23 + 6 unequal charges on the sphere S² with the long-range repulsion −r

29 classical particles lie on the unit sphere in ℝ³: 23 of kind A with charge q = 1 and 6 of kind B with charge q = 2. A pair at chord distance r has the energy qq′ times −r. Enclose the lowest total energy E₀.

Bounds are rounded outwards (lower ones down, upper ones up). Unless stated otherwise, gaps come from the printed bounds.

With t = x·y = 1 − r²/2, two unit charges have f(t) = −(2 − 2t)^(1/2). The zonal polynomials of S² are P₁ = t, P₂ = (3t² − 1)/2, P₃ = (5t³ − 3t)/2, P₄ = (35t⁴ − 30t² + 3)/8, … By the addition theorem, Σ_ij z_i z_j P_k(t_ij) ≥ 0 for any weights z.

First take z = q. Then any h = Σ c_k P_k ≤ f with c₁, c₂, … ≥ 0 gives E₀ ≥ [1225c₀ − 47h(1)]/2, as Σq = 35 and Σq² = 47. That is the Delsarte–Yudin problem for M = 1225/47 ≈ 26.064 equal particles. If their low multipoles vanished, a particle's partners would have Σ t^j = M⟨t^j⟩ − 1, with the uniform average ⟨t^j⟩, that is −1, 7.6879, −1, 4.2128, −1, 2.7234, … The best h of degree m touches f at the nodes t of their Gauss or Radau rule, with weights w, and proves 23.5 Σ w f. The table skips some m, and uses the unrounded t and w.
m | t (w) | f(t) | lower bound
1 | −0.040 (25.06) | −1.442 | −849.5
2 | −1 (6.23), 0.278 (18.83) | −2.000, −1.202 | −824.8
3 | −0.598 (12.41), 0.507 (12.65) | −1.788, −0.9929 | −816.55
4 | −1 (2.74), −0.328 (12.65), 0.609 (9.68) | −2.000, −1.630, −0.8845 | −814.34
5 | −0.790 (6.75), −0.065 (10.89), 0.680 (7.42) | −1.892, −1.460, −0.8004 | −813.360
8 | −1 (0.54), −0.829 (4.01), −0.392 (7.12), 0.200 (7.82), 0.732 (5.58) | −2.000, −1.913, −1.668, −1.265, −0.7324 | −812.952

A single h touches f at the same t for all pairs, whatever their charges. Instead give pairs of the kinds a and b their own h_ab = c_ab + Σ G_k[a, b] P_k ≤ f. If the matrices G_k are positive semidefinite, each multipole term T_k = ½ Σ_ij q_i q_j G_k[a_i, a_j] P_k(t_ij) is nonnegative, and E is a constant plus Σ_pairs qq′(f − h_ab) + Σ T_k. A certificate of degree 4, checked in interval arithmetic, is
h_AA = −1.34198 + 0.7818 P₁ + 0.1629 P₂ + 0.0578 P₃ + 0.0186 P₄
h_AB = −1.34265 + 0.7775 P₁ + 0.1578 P₂ + 0.0521 P₃ + 0.0144 P₄
h_BB = −1.34381 + 0.7733 P₁ + 0.1529 P₂ + 0.0471 P₃ + 0.0113 P₄
The G_k pass an exact positivity test, with determinants 6.0×10⁻⁵, 6.6×10⁻⁶, 8.0×10⁻⁶, 2.8×10⁻⁶. The constant is qq′c_ab for each pair, less ½q² Σ_k G_k[a, a] for each particle:
E₀ ≥ 253 × (−1.34198) + 276 × (−1.34265) + 60 × (−1.34381) − 11.5 × 1.0211 − 12 × 0.9846 = −814.27879.

Semidefinite programs give the best certificates. The middle columns are the dual optimum's nearest shell with at least 0.05 partners, as t (partners), and are uncertified.
degree | A around A | A around B | B around B | lower bound | seconds
1 | −0.018 (22) | −0.05 (23) | −0.083 (5) | −849.4 | 0.05
2 | 0.307 (16.93) | 0.263 (16.47) | 0.217 (4.2) | −824.8 | 0.09
4 | 0.649 (9.42) | 0.584 (6.84) | 0.519 (3.25) | −814.26 | 0.1
6 | 0.765 (6.07) | 0.671 (4.05) | 0.587 (2.98) | −812.948 | 0.2
9 | 0.8 (4.97) | 0.703 (2.46) | 0.598 (3.55) | −812.7685 | 0.3
15 | 0.802 (4.87) | 0.7 (2.45) | 0.603 (3.47) | −812.7628 | 0.5
24 | 0.802 (4.87) | 0.701 (2.44) | 0.603 (3.47) | −812.7626 | 0.7

The best of 800 numerical descents (point group C1) has its nearest pairs in these ranges (up to four in a row).
pairs | t (partners) | energy of all such pairs
A around A | 0.84 to 0.15 (10.61), 0.08 to −0.34 (5.48), −0.41 to −0.99 (5.91) | −331.0831
A around B | 0.74 to 0.65 (3.5), 0.35 to 0.01 (5.83), −0.07 to −0.99 (13.67) | −408.5613
B around B | 0.62 to 0.58 (2.67), −0.0006 (0.33), −0.07 to −0.1 (0.67), −0.27 to −0.28 (0.67) | −73.0990
So −812.7626 ≤ E₀ ≤ −812.7434. Relative to the correlation energy (the 27.41 saved over random positions), the gap is 0.76% with a single h of degree 8, and with matrices 134% at degree 1, 44% at 2, 5.5% at 4, 0.75% at 6, 0.092% at 9, 0.071% at 15 and 0.070% at 24.

From unrounded values, the last gap comes from f − h on AA pairs (20%), T₉ (12%), f − h on AB pairs (11%), T₃ (8%) and other terms, each no larger (49% in all). In the degree-24 certificate, the top eigenvectors of G₁, G₂, …, times the charges, weight a B 1.99, 1.91, 1.76, 1.52, 1.17 times as much as an A, against the charge ratio 2.